The ground-state spin of spins 3/2 on a 9-site fragment of the triangular lattice

All 9 sites have spin s = 3/2. H = Σ J Sᵢ·Sⱼ over 12 bonds:
J = 2 on 2–4, 3–4, 6–7, 7–9
J = 1 on 1–2, 1–3, 2–3, 4–5, 5–7, 6–8, 6–9, 8–9
Without diagonalizing, which total spin from 1/2 to 27/2 has the least energy E(S)? M is the total Sᶻ.

Bounds are rounded outwards (lower ones down, upper ones up). Differences and the percentage come from the printed bounds.

Lieb–Mattis fails on the loop 1–2–3–1, with its 3 antiferromagnetic bonds. A best collinear state turns 2, 3, 5, 6, 9 down and frustrates 2–3, 6–9, for an energy −36 + 2×4.5 = −27 and |M| = 3/2.

S(A) sums the spins on the sites A, and a ⊗ b → c gives the sizes of two spins and of their sum. In a coupled state Sᵢ acts as gᵢS(A) (projection theorem), with g = 1 at first. Joining A to B adds the energy K times the product S(A)·S(B), where K = Σ J gᵢgⱼ over the bonds between them:
  Align S(1,4) to 3: g = 1/2.
  Align S(2,3,5) to 9/2: g = 1/3, inner bonds 1×2.25 = 2.25.
  Align S(6,9) to 3: g = 1/2, inner bonds 1×2.25 = 2.25.
  Align S(7,8) to 3: g = 1/2.
  S(1,4) with S(2,3,5), 3 ⊗ 9/2 → 3/2: product (3.75 − 12 − 24.75)/2 = −16.5, K = 3×1×(1/3)×(1/2) + 2×2×(1/3)×(1/2) = 7/6, energy −19.25; g scales by (12 − 16.5)/3.75 = −6/5 and 11/5.
  S(1…5) with S(6,9), 3/2 ⊗ 3 → 9/2: product (24.75 − 3.75 − 12)/2 = 4.5, K = 0, energy 0; g scales by (3.75 + 4.5)/24.75 = 1/3 and 2/3.
  S(1…6,9) with S(7,8), 9/2 ⊗ 3 → 3/2: product (3.75 − 24.75 − 12)/2 = −16.5, K = 1×(11/45)×(1/2) + 2×2×(1/3)×(1/2) + 2×1×(1/3)×(1/2) = 101/90, energy −1111/60.
So min E ≤ 2×2.25 − 19.25 − 1111/60 = −499/15, with S = 3/2. A matrix-product state certifies E(3/2) ≤ −34.55. Any sector with a lower bound above that is out.

Split H − 3.5M into solvable pieces, whose minima add up to a lower bound. M′ is a piece's own M:
  0.75 S₁·S₂ − 1.5M′ is least at 3/2 ⊗ 3/2 → 1: 0.75×(−2.75) − 1.5×1 = −3.5625; likewise S₁·S₃, S₆·S₈ and S₈·S₉
  0.75 S₄·S₅ − 1.5M′ is least at 3/2 ⊗ 3/2 → 1: 0.75×(−2.75) − 1.5×1 = −3.5625; likewise S₅·S₇
  0.5 S₄·S(2,3) is least at 3/2 ⊗ 3 → 3/2: 0.5×(−6) = −3; likewise S₇·S(6,9)
  0.25 S₄·S(2,3,5) is least at 3/2 ⊗ 9/2 → 3: 0.25×(−8.25) = −2.0625; likewise S₇·S(5,6,9)
  0.5 S(2,3,4)² − 1.5M′ is least at spin 1/2: 0.5×0.75 − 1.5×(1/2) = −0.375; likewise S(6,7,9)²
  0.25 S(1,4)·S(2,3) − 0.5M′ is least at 3 ⊗ 3 → 1: 0.25×(−11) − 0.5×1 = −3.25; likewise S(6,9)·S(7,8)
Bonds in several pieces get their full J: 0.75 + 0.25 = 1 on 1–2, 4–5; 1 + 0.5 + 2×0.25 = 2 on 2–4 (and bonds equivalent by symmetry). The pieces' fields total 2×1.5 + 0.5 = 3.5 on 1, 2, 3, 4, 6, 7, 8, 9; 2×1.5 = 3 on 5. The field missing on single spins costs at most 0.5×(3/2) = 0.75. Subtract the squares' s(s+1) terms, 11.25. The sum is −4×3.5625 − 2×3.5625 − 2×3 − 2×2.0625 − 2×0.375 − 2×3.25 − 0.75 − 11.25 = −50.75, so at M = S, E(S) ≥ −50.75 + 3.5S. That reaches −34.55 at S ≈ 4.63, and excludes S ≥ 11/2.

A moment bound minimizes ⟨H⟩ requiring only ⟨O†O⟩ ≥ 0 for spin polynomials O of a given degree (at degree 3, scalars and vectors on connected sites), and that S² acts as S(S+1) in the moments used. Optimality adds two facts about a sector's lowest state: ⟨[H, Sᵢ·Sⱼ×Sₖ]⟩ = 0, and ⟨[O, [H, O]]⟩ ≥ 0 for O = Σ c Sᵢ·Sⱼ. Certified bounds on E(S) (costs are for S = 3/2), with a dash where one wasn't run:
S | multiplets | degree 1 (13 moments, <0.1 s) ≥ | degree 2 (181, 0.1 s) ≥ | + optimality (181, 0.2 s) ≥ | + degree 3 (446, 0.4 s) ≥ | trial ≤
1/2 | 2400 | −42.815 | −33.144 | −33.108 | −33.013 | −32.977
3/2 | 4269 | −45.001 | −34.630 | −34.606 | −34.559 | −34.550
5/2 | 5256 | −43.704 | −33.346 | −33.310 | −33.222 | −33.062
7/2 | 5300 | −41.863 | −31.429 | – | – | –
9/2 | 4600 | −39.449 | −28.907 | – | – | –
The spins not listed are already excluded.

Degree 1 removes none; degree 2 removes S = 1/2, 5/2, 7/2 and 9/2. E(3/2) is enclosed to 0.009 (0.026% of 34.55). So the ground state has S = 3/2, as the collinear state suggests. The lowest level of another spin lies between −33.222 + 34.55 = 1.328 and −33.062 + 34.559 = 1.497 higher.

Uncertified mean ⟨Sᶻᵢ⟩ at M = S = 3/2 in the last relaxation (trial state in brackets): −0.75 (−0.76) on {1,8}, 0.85 (0.85) on {2,3,6,9}, −0.78 (−0.78) on {4,7}, 1.18 (1.17) on {5}. Over all sites they add up to M, apart from rounding.